Order of two Bloch levels at Γ in a hexagonal lattice with plane group p6mm

A particle in the infinite continuum has H = −∇² + V, with

V = −0.8 C₁ − 0.3 C₂
C₁ = cos x + cos y + cos(x − y)
C₂ = cos(4x − 2y) + cos(2x − 4y) + cos(2x + 2y)

The coordinates are the phases bᵢ·r of the cell's reciprocal basis, so ∇² = ∂x² + ∂x∂y + ∂y², with energies in units of ħ²b₁²/2m. Reciprocal vectors G = (h, j) have integer entries, and |G|² = h² + hj + j².

At Bloch vector k = (0, 0), sector A is even under (x, y) → (x − y, −y), and odd under (−x + y, y). Sector B is odd under (−x + y, y) and (x − y, −y). Bound their lowest levels, E_A and E_B, and Δ = E_B − E_A.

Bounds are rounded outwards (lower ones down, upper ones up), and each term in a sum's upper bound is rounded up. Percentages, and bounds on Δ for this V, come from the printed numbers.

Term by term, V ≥ v = −(0.8×3 + 0.3×3) = −3.3.

Sector A has symmetrized waves of kinetic energy 1, 3, 3, …, of which ten are needed.

function | kinetic energy t | mean square
f₁ = sin x + sin(x − y) | 1 | 1
f₂ = sin(2x − y) | 3 | 1/2
f₃ = sin(x − 2y) + sin(x + y) | 3 | 1
f₄ = sin 2x + sin(2x − 2y) | 4 | 1
f₅ = sin(3x − 2y) + sin(3x − y) | 7 | 1
f₆ = sin(x − 3y) + sin(x + 2y) | 7 | 1
f₇ = sin(3x − 4y) + sin(3x + y) | 13 | 1
f₈ = sin(x − 4y) + sin(x + 3y) | 13 | 1
f₉ = sin(5x − 3y) + sin(5x − 2y) | 19 | 1
f₁₀ = sin(3x − 5y) + sin(3x + 2y) | 19 | 1

C₁f₁ = (1/2) f₁ + f₂ + (1/2) f₃ + (1/2) f₄
C₂f₁ = −(1/2) f₅ − (1/2) f₆ + (1/2) f₇ − (1/2) f₈ + (1/2) f₉ + (1/2) f₁₀
Vf₁ = −0.4 f₁ − 0.8 f₂ − 0.4 f₃ − 0.4 f₄ + 0.15 f₅ + 0.15 f₆ − 0.15 f₇ + 0.15 f₈ − 0.15 f₉ − 0.15 f₁₀

So f₁ has energy θ = 1 − 0.4 = 0.6, and squared couplings (after normalization) w₂ = 0.8²/2 = 0.32, w₃ = 0.4² = 0.16, w₄ = 0.4² = 0.16, w₅ = 0.15² = 0.0225, w₆ = 0.15² = 0.0225, w₇ = 0.15² = 0.0225, w₈ = 0.15² = 0.0225, w₉ = 0.15² = 0.0225 and w₁₀ = 0.15² = 0.0225. W = V − v is nonnegative with mean 2.9 in f₁, so Cauchy–Schwarz gives W ≥ |Wf₁⟩⟨Wf₁|/⟨f₁, Wf₁⟩ (Aronszajn). This rank-one term lifts the lowest level of −∇² + v from −2.3 to at least E, for any E between that and the next level, −0.3, at which Σ w/(t + v − E) ≤ 2.9²/(E + 2.3) − 2.9. At E = −0.57 the left side is 0.48/0.27 + 0.16/1.27 + 0.045/4.27 + 0.045/10.27 + 0.045/16.27 ≤ 1.778 + 0.126 + 0.011 + 0.005 + 0.003 = 1.923 and the right is at least 1.961, so E_A ≥ −0.57. V averages 0.15 in f₂, so f₁ + u f₂ has energy (0.6 − 0.8 u + 1.575 u²)/(1 + 0.5 u²), and u = 0.3 gives E_A ≤ 0.49.

Sector B starts at t = 1, 3, 4, …, of which nine are needed.

function | t | mean square
g₁ = cos x − cos(x − y) | 1 | 1
g₂ = cos(x − 2y) − cos(x + y) | 3 | 1
g₃ = cos 2x − cos(2x − 2y) | 4 | 1
g₄ = cos(3x − 2y) − cos(3x − y) | 7 | 1
g₅ = cos(x − 3y) − cos(x + 2y) | 7 | 1
g₆ = cos(3x − 4y) − cos(3x + y) | 13 | 1
g₇ = cos(x − 4y) − cos(x + 3y) | 13 | 1
g₈ = cos(5x − 3y) − cos(5x − 2y) | 19 | 1
g₉ = cos(3x − 5y) − cos(3x + 2y) | 19 | 1

C₁g₁ = −(1/2) g₁ − (1/2) g₂ + (1/2) g₃
C₂g₁ = (1/2) g₄ − (1/2) g₅ + (1/2) g₆ + (1/2) g₇ − (1/2) g₈ − (1/2) g₉
Vg₁ = 0.4 g₁ + 0.4 g₂ − 0.4 g₃ − 0.15 g₄ + 0.15 g₅ − 0.15 g₆ − 0.15 g₇ + 0.15 g₈ + 0.15 g₉

Here θ = 1 + 0.4 = 1.4, and w₂ = 0.4² = 0.16, w₃ = 0.4² = 0.16, w₄ = 0.15² = 0.0225, w₅ = 0.15² = 0.0225, w₆ = 0.15² = 0.0225, w₇ = 0.15² = 0.0225, w₈ = 0.15² = 0.0225 and w₉ = 0.15² = 0.0225. Now W has mean 3.7, and E = −0.36 lies between −2.3 and −0.3. The sum is 0.16/0.06 + 0.16/1.06 + 0.045/4.06 + 0.045/10.06 + 0.045/16.06 ≤ 2.667 + 0.151 + 0.012 + 0.005 + 0.003 = 2.838, against 3.7²/1.94 − 3.7 ≥ 3.356, so E_B ≥ −0.36. V averages −0.15 in g₂, so g₁ + u g₂ has energy (1.4 + 0.8 u + 2.85 u²)/(1 + u²), and u = −0.26 gives E_B ≤ 1.30.

So far −0.85 ≤ Δ ≤ 1.87, which leaves the order open. Now let P project on a sector's n functions of least kinetic energy, listed above or not. Ritz's upper bound ignores the rest. Schur's lower bound keeps the couplings to them, but lowers V to −3.3 among them. Aronszajn's lowers W = V + 3.3 ≥ 0 to WP(PWP)⁻¹PW, and also bounds the second level, which Temple's inequality needs.

sector | n | Ritz (upper) | Schur | Aronszajn | Temple | (upper − best lower)/splitting | time
A | 1 | 0.60 | −0.71 | −0.57 | no bound | 136% | 5 ms
A | 3 | 0.43 | −0.06 | 0.03 | −0.12 | 46% | 4 ms
A | 7 | 0.3364 | 0.3277 | 0.3278 | 0.2983 | 1.0% | 3 ms
A | 17 | 0.32981 | 0.32937 | 0.32938 | 0.32651 | 0.050% | 4 ms
A | 39 | 0.32942929 | 0.32942890 | 0.32942890 | 0.32942216 | 4.5×10⁻⁵% | 7 ms
B | 1 | 1.40 | −0.40 | −0.36 | no bound | 204% | 5 ms
B | 3 | 1.215 | 1.165 | 1.167 | 1.081 | 5.6% | 3 ms
B | 7 | 1.1961 | 1.1887 | 1.1888 | 1.1446 | 0.85% | 3 ms
B | 18 | 1.19064 | 1.19045 | 1.19045 | 1.18801 | 0.022% | 4 ms
B | 41 | 1.19047431 | 1.19047421 | 1.19047421 | 1.19047138 | 1.2×10⁻⁵% | 7 ms

Hence 0.86104492 ≤ Δ ≤ 0.86104541, and A is lower. Among all the levels at this k (uncertified), E_A is shared by bands 2 and 3 and E_B is shared by bands 5 and 6.

First-order perturbation theory gives Δ = 0.8. Second order gives 0.6 − 0.48/2 − 0.16/3 − 0.045/6 − 0.045/12 − 0.045/18 ≈ 0.293 for A, which is provably too low, by about 4.2% of |Δ|. For B it gives 1.4 − 0.16/2 − 0.16/3 − 0.045/6 − 0.045/12 − 0.045/18 ≈ 1.253, which is provably too high, by about 7.3% of |Δ|.

With λV in place of V, the two unrounded second-order sums predict Δ ≈ 0.8 λ + 0.16 λ².

λ | predicted | certified Δ
−1 | −0.640 | [−0.596, −0.595]
0.25 | 0.210 | [0.208, 0.209]
0.5 | 0.440 | [0.428, 0.429]
1 | 0.960 | [0.861, 0.862]
2 | 2.24 | [1.51, 1.52]
4 | 5.76 | [2.38, 2.39]